Ground-state bootstrap of a loop of three Josephson junctions

Superconducting islands 1 and 2 and the ground, 0, are joined by the junctions 1–0, 1–2 (area 0.5, flux phase π/2) and 2–0. A junction of the default area, 1, has capacitance C and Josephson energy 3, in units of e²/2C. A further capacitance C joins each of 1–0 and 2–0. H = 4nᵀc⁻¹n + V, where c is the capacitance matrix in units of C, nⱼ = −i ∂/∂φⱼ counts Cooper pairs, with no cut-off, and
  V = −3 cos φ₁ − 3 cos φ₂ + 1.5 sin(φ₁ − φ₂).
Bound the ground energy E₀ on both sides.

Bounds, including derived ones, are rounded outwards (lower ones down, upper ones up). Gaps and growth factors come from the printed numbers.

Here c = [2.5, −0.5; −0.5, 2.5], so the charging energy is (5n₁² + 2n₁n₂ + 5n₂²)/3. The ground state is invariant under (φ₁, φ₂) → (−φ₂, −φ₁). For an angle θ, write i[H, θ] = 2κm with [θ, m] = i, and V′ = i[m, V]. The stationarity of m sin tθ is the recursion 2κt⟨m cos tθ m⟩ = ⟨V′ sin tθ⟩ − ½κt³⟨cos tθ⟩. For instance, at t = 1:
  θ = φ₁: κ = 5/3, m = n₁ + 0.2n₂, V′ = 3 sin φ₁ + 0.6 sin φ₂ + 1.2 cos(φ₁ − φ₂)
    ⟨m cos θ m⟩ = 0.45 − 0.25⟨cos φ₁⟩ + 0.18⟨sin φ₂⟩ − 0.45⟨cos 2φ₁⟩ − 0.09⟨cos(φ₁ + φ₂)⟩ + 0.09⟨cos(φ₁ − φ₂)⟩ + 0.18⟨sin(2φ₁ − φ₂)⟩
  θ = φ₁ − φ₂: κ = 8/3, m = 0.5n₁ − 0.5n₂, V′ = 1.5 sin φ₁ − 1.5 sin φ₂ + 1.5 cos(φ₁ − φ₂)
    ⟨m cos θ m⟩ = (9⟨cos φ₁⟩ + 9⟨cos φ₂⟩ − 16⟨cos(φ₁ − φ₂)⟩ − 9⟨cos(2φ₁ − φ₂)⟩ − 9⟨cos(φ₁ − 2φ₂)⟩ + 9⟨sin(2φ₁ − 2φ₂)⟩)/64

For a real periodic F, H is the local energy ε = (H exp F)/exp F plus a positive form in the operators ∂ⱼ − ∂ⱼF. Take
  F = 0.7 cos φ₁ + 0.7 cos φ₂ − 0.3 sin(φ₁ − φ₂)
  ∂₁F = −0.7 sin φ₁ − 0.3 cos(φ₁ − φ₂)
  ∂₂F = −0.7 sin φ₂ + 0.3 cos(φ₁ − φ₂)
  ε = (−562 − 1100 cos φ₁ + 168 sin φ₁ − 1100 cos φ₂ − 168 sin φ₂ + 245 cos 2φ₁ + 98 cos(φ₁ + φ₂) − 98 cos(φ₁ − φ₂) + 420 sin(φ₁ − φ₂) + 245 cos 2φ₂ − 168 sin(2φ₁ − φ₂) − 168 sin(φ₁ − 2φ₂) − 72 cos(2φ₁ − 2φ₂))/600
A sum of squares proves ε ≥ −3.98, so E₀ ≥ −3.98.

At level L, an operator O combines products of up to L of V's exponentials, and of up to L − 1 with one nⱼ. Every state has ⟨O†O⟩ ≥ 0, and the ground state is stationary and has ⟨O†[H, O]⟩ ≥ 0 too. The least and greatest ⟨H⟩ that they allow bound E₀, by exactly checked semidefinite duals. The gap is from the lower bound to the best trial energy, relative to the zero-point energy, E₀ − min V ≈ 3.19.

L | operators | lower, from ⟨O†O⟩ alone | lower | upper | gap | seconds
1 | 9 | −3.77 | −3.69 | none | 0.087 | 0.08
2 | 33 | −3.442 | −3.4185 | −2.62 | 0.0018 | 0.5
3 | 75 | −3.4178 | −3.412822 | −3.31 | 8.8×10⁻⁶ | 5

Trial states give E₀ ≤ −3.342 (a product state) and E₀ ≤ −3.412794 (all |nⱼ| ≤ 15). With constraints left out at level 2:

restriction | lower | distance from the best trial energy grows by
only multiples of one term's angle | −3.4212 | ×1.5
⟨O†[H, O]⟩ ≥ 0 only at level 1, stationarity kept | −3.441 | ×4.9
no product of two exponentials | −3.455 | ×7.4
no new operator uses φ₁ or φ₂ | −3.56 | ×26
no new operator uses φ₁ − φ₂ | −3.424 | ×2.0

The constraints bound other means too. The last two columns are uncertified.

mean of | certified at level 2, with ⟨H⟩ ≤ the trial energy | an optimum of ⟨O†O⟩ ≥ 0 at level 1 | product state
cos φ₁ | [0.7032, 0.7120] | 0.71 | 0.72
sin(φ₁ − φ₂) | [−0.4071, −0.3977] | −0.41 | −0.33
n₁² | [0.439, 0.460] | 0.35 | 0.43
n₁n₂ | [−0.0973, −0.0879] | −0.068 | 0 within 10⁻⁴
cos(φ₁ − φ₂) | [0.480, 0.494] | 0.50 | 0.46

O = −0.5 cos φ₁ − sin φ₁ + 0.5 cos φ₂ − sin φ₂ has zero mean, ⟨O[H, O]⟩ ≤ 3.207 and ⟨O²⟩ ≥ 0.999, so E₁ − E₀ ≤ 3.211 (diagonalization gives 2.895). With a flux phase of 0 on junction 1–2 instead, level 2 and a trial state put E₀ in [−4.0344, −4.0271], lower by at least 0.614. With a flux phase of π on junction 1–2 instead, level 2 and a trial state put E₀ in [−2.4001, −2.3973], higher by at least 1.01. Second-order perturbation theory gives −5.82, which is provably too low. The harmonic approximation min V + ½Σω, with min V ≈ −6.606 and ω ≈ 3.34, 3.59, gives −3.141, which is provably too high.